Certified bond orders and spin correlations of the cyclopentadienyl radical in the Pariser–Parr–Pople model

The molecule is C₅H₅, with the SMILES [CH]1C=CC=C1. Its five carbons, numbered in that order, have one π orbital each, and the five bonds are 1–2–3–4–5 and 1–5. The Hamiltonian is H = −t Σ hᵢⱼ + U Σ nᵢ↑nᵢ↓ + Σ Vᵢⱼ(nᵢ − 1)(nⱼ − 1), where hᵢⱼ = Σσ (c†ᵢσ cⱼσ + h.c.) hops along a bond. Here t = 2.4 eV and U = 11.26 eV. The geometry is idealized as flat, with bonds of 1.4 Å and regular rings. The last sum has each pair of atoms once. At r Å apart, Vᵢⱼ is Ohno's form U/√(1 + (Ur/14.4)²) rounded to 0.01 eV, which at the shortest distances gives 7.59 eV at 1.40 Å and 5.54 eV at 2.265 Å.

Consider the lowest state of this finite lattice model with five π electrons and total spin S = Sᶻ = 1/2, or the equal mixture if there are several. We bound its expectation values of four local operators X, such as h₁₂, n₁↑n₁↓ and S₁·S₂. A bond's order is ⟨hᵢⱼ⟩/2.

Bounds are rounded outwards (lower ones down, upper ones up). Ratios and percentages come from the printed numbers.

The Hückel levels are −4.800, −1.483 (twice) and 3.883 (twice) eV, so five free electrons leave an open shell, with three in the two orbitals at −1.483 eV. A numerical eigenvector of spin 1/2 over 100 determinants shows that the lowest doublet has ⟨H⟩ ≤ −10.0136 eV, against −9.4499 eV for the best determinant found, a correlation energy of 0.5637 eV. So that doublet's ⟨X⟩ lies between the least and greatest values over all moments that obey its ceiling on ⟨H⟩, make ⟨A†B⟩ a positive semidefinite matrix, and have ⟨A†Z⟩ = 0 for Z = Σnᵢ − 5 and the total Sᶻ − 1/2 and S⁺. They are also invariant under the 10 permutations of the atoms that preserve H. A and B run over 1, cᵢσ, nᵢ, nᵢ↑nᵢ↓, cᵢ↑cᵢ↓ and the spins Sᵢ and the families below, together with adjoints, spin-rotated images and i ↔ j.

level | added | moments | ⟨H⟩ ≥ | room under the ceiling | room/correlation energy | seconds for all X
1 | nᵢ↓cᵢ↑ on the 5 atoms | 31 | −11.6797 | 1.6661 | 296% | 0.4
2 | c†c and cc on all 10 pairs (the D, Q and G conditions); Sᶻᵢcⱼ↑ + S⁻ᵢcⱼ↓ on the 5 bonds | 97 | −10.1666 | 0.1530 | 27% | 1.3
3 | nᵢcⱼ↑ on the 5 bonds; c†ⱼ↓cᵢ↑cᵢ↓ on the 5 bonds; Sᶻᵢcₖ↑ + S⁻ᵢcₖ↓ on the 5 pairs i, k two bonds apart; the spin-½ parts of c†cc, one factor per atom, on the 5 connected triples | 289 | −10.0365 | 0.0229 | 4.1% | 10
4 | stationarity conditions, ⟨[H, A†B]⟩ = 0, true of any eigenstate, for A and B of the form cᵢ↑ or nᵢ↓cᵢ↑ | 289 | −10.0363 | 0.0227 | 4.0% | 11

Each end of each interval on ⟨X⟩ has its own verified certificate.

X | level 1 | level 2 | level 3 | level 4 | symmetry-averaged trial state
h₁₂ | [0.90, 1.18] | [1.039, 1.150] | [1.0895, 1.1317] | [1.0994, 1.1249] | 1.1157
n₁↑n₁↓ | [0.07, 0.31] | [0.133, 0.205] | [0.1651, 0.1926] | [0.1733, 0.1869] | 0.1812
S₁·S₂ | [−0.43, 0.18] | [−0.244, −0.159] | [−0.2032, −0.1733] | [−0.1970, −0.1774] | −0.1854
S₁·S₃ | [−0.43, 0.18] | [0.000, 0.049] | [0.0147, 0.0292] | [0.0153, 0.0282] | 0.0213

Level 3 proves that the spins on atoms 1 and 3 are ferromagnetically correlated. Stationarity narrows the intervals by 11% for S₁·S₃ up to 51% for n₁↑n₁↓.

A worse trial state raises the ceiling. At level 3 the interval for h₁₂ then grows like this:

ceiling raised by | room | interval | width/√room
0 | 0.0229 | [1.0895, 1.1317] | 0.28
0.02 | 0.0429 | [1.0801, 1.1379] | 0.28
0.07 | 0.0929 | [1.0625, 1.1474] | 0.28
0.3 | 0.3229 | [1.0081, 1.1649] | 0.28

From the first row to the third, the width goes as the room to the power 0.50, near the ½ expected if the least energy at fixed ⟨X⟩ is quadratic in ⟨X⟩.